Handy–Bessis bounds for the potential −3/r + 0.1r⁴ (two dimensions, ℓ = 1)

A particle in two dimensions has H = p² + V(r), with V = −3/r + 0.1r⁴ and ħ = 2m = 1. Its angular momentum is ℓ = 1. Bound the lowest level of this sector, E₀.

Bounds, including derived ones, are rounded outwards (lower ones down, upper ones up). Widths come from the printed numbers.

The reduced radial function u obeys −u″ + Uu = Eu, with U = 0.75r⁻² − 3r⁻¹ + 0.1r⁴, and vanishes at the origin like r^(3/2). The lowest state has no node, so μₜ = ∫rᵗ Gu dr, with G = r^(3/2), are the moments of a positive measure. For a test function Gh, (H − E)Gh = GR with
  R = −h″ − 3r⁻¹h′ + (0.1r⁴ − 3r⁻¹ − E)h.
At E = E₀, ∫GRu dr = 0. Taking h = rᵗ gives
  0.1μₜ₊₄ − Eμₜ − 3μₜ₋₁ − t(t + 2)μₜ₋₂ = 0
With μ₀ = 1, in terms of E, μ₁, μ₋₁, μ₂ and μ₃,
  μ₄ = 10E + 30μ₋₁
  μ₅ = 30 + 10Eμ₁ + 30μ₋₁
  μ₆ = 80 + 30μ₁ + 10Eμ₂
  μ₇ = 150μ₁ + 30μ₂ + 10Eμ₃

Their Hankel matrix must be positive, also when weighted by r⁻¹. For instance,
  μ₂μ₄ − μ₃² = 10Eμ₂ + 30μ₂μ₋₁ − μ₃² ≥ 0
  μ₃μ₅ − μ₄² = −100E² + 30μ₃ − 600Eμ₋₁ + 10Eμ₁μ₃ + 30μ₃μ₋₁ − 900μ₋₁² ≥ 0
Where that fails, some h has R > 0, which the integral above forbids at E₀. At E = −0.26,
  h = r⁴ − 16r³ + 97r² − 259r + 257.6
  h′ = 4r³ − 48r² + 194r − 259
  h″ = 12r² − 96r + 194
  R = 0.1r⁸ − 1.6r⁷ + 9.7r⁶ − 25.9r⁵ + 26.02r⁴ − 7.16r³ + 49.22r² − 118.34r + 67.976 + 4.2r⁻¹
R is positive for r > 0, with minimum 0.43 at r ≈ 1.39. As h > 0 too, the local energy E + R/h exceeds E, and E₀ > −0.26 (Barta).
At E = −0.1,
  h = r⁴ + 5000r³ − 45600r² + 141900r − 150000
  h′ = 4r³ + 15000r² − 91200r + 141900
  h″ = 12r² + 30000r − 91200
  R = 0.1r⁸ + 500r⁷ − 4560r⁶ + 14190r⁵ − 14999.9r⁴ + 497r³ − 19584r² + 75990r − 75900 + 24300r⁻¹
R is positive for r > 0, with minimum 19 at r ≈ 1.83. Here h changes sign at r ≈ 2.89. Kept only where h < 0, so that hR < 0, the test function is a trial state of energy below E, so E₀ < −0.1.
The table has the best bounds found as more moments are used, each with an exactly checked h. Diagonalization guides the search for E. The interval's width is relative to the first excitation energy in this sector, E₁ − E₀ ≈ 4.01.

moments up to | matrix size | E₀ | width | seconds
r⁴ | 3 | none | — | 0.02
r⁶ | 4 | ≥ −4.4 | — | 0.04
r⁸ | 5 | [−0.23, −0.107] | 0.031 | 0.04
r¹⁰ | 6 | [−0.167, −0.115] | 0.013 | 0.05
r¹² | 7 | [−0.163, −0.1515] | 0.0029 | 0.06
r¹⁴ | 8 | [−0.1552, −0.1531] | 5.2×10⁻⁴ | 0.07
r¹⁶ | 9 | [−0.15471, −0.15436] | 8.7×10⁻⁵ | 0.1
r²⁰ | 11 | [−0.154488, −0.1544767] | 2.8×10⁻⁶ | 0.1
r²⁴ | 13 | [−0.15448108, −0.15448076] | 8.0×10⁻⁸ | 0.2

With moments up to r⁸: without the matrix weighted by r⁻¹, only E₀ ≥ −0.23 is found. Any positive factor may multiply both the measure and the test function, which changes the recursion. With moments up to r⁸, and factors scaled to the diagonalized state's size:

factor | E₀ | width
exp(−0.7r) | [−0.25, −0.02] | 0.057
exp(−2r) | [−0.35, −0.05] | 0.075
exp(−4r) | [−0.36, 1.1] | 0.36
exp(−0.2r²) | [−0.30, −0.01] | 0.072
exp(−0.6r²) | [−0.26, −0.09] | 0.042
exp(−1.5r²) | [−132.7, 1.1] | 33

None of these factors narrows the interval.

Perturbation theory about the Coulomb potential −6/r, whose lowest state is r^(3/2) exp(−2r), multiplies that state by 1 + h₁ + h₂ + …, with
  h₁ = (12800r − 525r² − 280r³ − 140r⁴ − 64r⁵)/12800
Its partial sums, of the terms as rounded, compare with the best bounds on E₀ as follows.

order | energy term | sum | (sum − nearer bound)/(E₁ − E₀)
0 and 1 | 21/64 ≈ 0.328 | 0.328 | 0.12
2 | ≈ −0.696 | −0.368 | −0.053
3 | ≈ 0.970 | 0.602 | 0.19
4 | ≈ −16.400 | −15.798 | −3.9
5 | ≈ 633.420 | 617.622 | 150

Let E* be the lowest level for ℓ = 2. With test functions r^(5/2) h,
  R = −h″ − 5r⁻¹h′ + (0.1r⁴ − 3r⁻¹ − E)h
  0.1μₜ₊₄ − Eμₜ − 3μₜ₋₁ − t(t + 4)μₜ₋₂ = 0
  μ₄ = 10E + 30μ₋₁
  μ₅ = 30 + 10Eμ₁ + 50μ₋₁
  μ₆ = 120 + 30μ₁ + 10Eμ₂
At E = 2.1,
  h = r⁶ − 90r⁴ + 430r³ − 100r² − 2825r + 4358
  h′ = 6r⁵ − 360r³ + 1290r² − 200r − 2825
  h″ = 30r⁴ − 1080r² + 2580r − 200
  R = 0.1r¹⁰ − 9r⁸ + 43r⁷ − 12.1r⁶ − 285.5r⁵ + 564.8r⁴ − 633r³ + 1800r² − 2797.5r + 523.2 + 1051r⁻¹
R is positive for r > 0, with minimum 1.1 at r ≈ 2.59. Also h > 0, so E* > 2.1.
At E = 2.27,
  h = r⁶ − 20r⁵ + 154r⁴ − 550r³ + 780r² + 208r − 1142
  h′ = 6r⁵ − 100r⁴ + 616r³ − 1650r² + 1560r + 208
  h″ = 30r⁴ − 400r³ + 1848r² − 3300r + 1560
  R = 0.1r¹⁰ − 2r⁹ + 15.4r⁸ − 55r⁷ + 75.73r⁶ + 63.2r⁵ − 463.78r⁴ + 1686.5r³ − 5048.6r² + 8737.84r − 7391.66 + 2386r⁻¹
R is positive for r > 0, with minimum 0.60 at r ≈ 2.26. Here h changes sign at r ≈ 3.24, so E* < 2.27.
Moments up to r²⁴ put E* in [2.18799128, 2.1879923], and E* − E₀ in [2.34247204, 2.34247338].